10 repelling beads joined by 11 springs

Classical beads a to j move in three dimensions. Each of the springs ab, bc, bi, bj, cd, de, ef, eg, eh, gh, ij has the energy r²/2, and each of the 45 pairs of beads adds 1/r², r being their distance. Springs can cross. Enclose the lowest energy E₀.

Bounds are rounded outwards (lower ones down, upper ones up), the best c down, and energies in other dimensions up. Unless stated otherwise, gaps come from the printed bounds.

For any w > 0, 1/r² ≥ m(w) − wr²/2 with m = √(2w), and equality at w = 2/r⁴. Giving each pair a weight w leaves Σ m(w) plus a quadratic form in the positions, with the matrix Ω = L − L(w), where L is the springs' graph Laplacian and L(w) that of the weights. So Ω ⪰ 0 proves E₀ ≥ Σ m(w).

Equal weights. The degrees are 1, 4, 2, 2, 4, 1, 2, 2, 2, 2, and det(λ − L) = λ(λ − 1)³(λ − 3)²(λ − 5)(λ³ − 8λ² + 15λ − 2). Its lowest nonzero root, 0.1442, must cover the eigenvalue 10w of L(w), so w = 0.01442 and E₀ ≥ 7.64.

Paths. There are 11, 12, 7, 6, 9 pairs at graph distances D = 1, 2, 3, 4, 5. Try w = c/D⁴. By Cauchy–Schwarz a pair's r² is at most D times the sum of r² along a shortest path, so it loads each spring there by c/D³, shared equally among such paths. The loads, divided by c, are
bc de: 1 + 4/8 + 4/27 + 6/64 + 9/125 = 1.8139
cd: 1 + 2/8 + 7/27 + 6/64 + 9/125 = 1.675
ab ef: 1 + 3/8 + 1/27 + 1/64 + 3/125 = 1.4517
bi bj eg eh: 1 + 2/8 + 1/27 + 1/64 + 3/125 = 1.3267
gh ij: 1
Loads up to 1 keep Ω ⪰ 0, so c ≈ 0.5513. The unrounded c gives m ≈ 1.0500, 0.2625, 0.1167, 0.0656, 0.0420 and E₀ ≥ 16.28. Testing Ω directly allows c = 0.628, for 17.38.

Free weights. E is convex in the Gram matrix of the beads, so its minimum in 9 dimensions is easy to find, and its unrounded distances give the best w, here rounded down.
pairs | D | r | w | m | r in 3D
ab ef | 1 | 1.340 | 0.62 | 1.1136 | 1.34
bc de | 1 | 1.448 | 0.454 | 0.9529 | 1.45
bi bj eg eh | 1 | 1.294 | 0.713 | 1.1942 | 1.29
cd | 1 | 1.377 | 0.556 | 1.0545 | 1.38
gh ij | 1 | 1.171 | 1.06 | 1.4560 | 1.17
ac df | 2 | 2.284 | 0.0735 | 0.3834 | 2.28
ai aj fg fh | 2 | 2.200 | 0.0853 | 0.4130 | 2.20
bd ce | 2 | 2.825 | 0.0314 | 0.2506 | 2.82
ci cj dg dh | 2 | 2.466 | 0.054 | 0.3286 | 2.47
ad cf | 3 | 3.512 | 0.0131 | 0.1619 | 3.51
be | 3 | 4.273 | 0.006 | 0.1095 | 4.27
cg ch di dj | 3 | 3.765 | 0.00995 | 0.1411 | 3.76–3.77
ae bf | 4 | 4.889 | 0.0035 | 0.0837 | 4.89
bg bh ei ej | 4 | 5.175 | 0.00278 | 0.0746 | 5.17–5.18
af | 5 | 5.476 | 0.00222 | 0.0666 | 5.47
ag ah fi fj | 5 | 5.755 | 0.00182 | 0.0603 | 5.63–5.89
gi gj hi hj | 5 | 6.051 | 0.00149 | 0.0546 | 5.89–6.21
Ω has the diagonal 0.113, 1.454, 0.744, 0.744, 1.454, 0.113, 0.07, 0.07, 0.07, 0.07, and exact elimination finds only the positive pivots 0.113, 0.181, 0.199, 0.172, 0.217, 0.0006, 0.005, 0.0003, 0.005. So E₀ ≥ 19.100. Weights of 14 digits (0.01 s) give 19.11633, and with the best of 150 descents in 3D,
19.11633 ≤ E₀ ≤ 19.11673.

Relative to the upper bound, the gap is 60% with equal weights, 15% with paths, 9.1% with the best c and 0.0021% with free weights. The relaxed optimum spans 5 dimensions (numerically), with Σx² = 58.1, 2.91, 2.89, 0.685, 0.685 along its principal axes. The trial has Σx² = 58.1, 3.64, 3.54. Of the gap, from unrounded values, under 0.1% is the quadratic form Ω, and the tangents lose over 99.9%, led by the rows of ag (62.5%) and gi (37.4%). The best energies found in 1D (30.8209) and in 2D (19.2216) obey the same bound.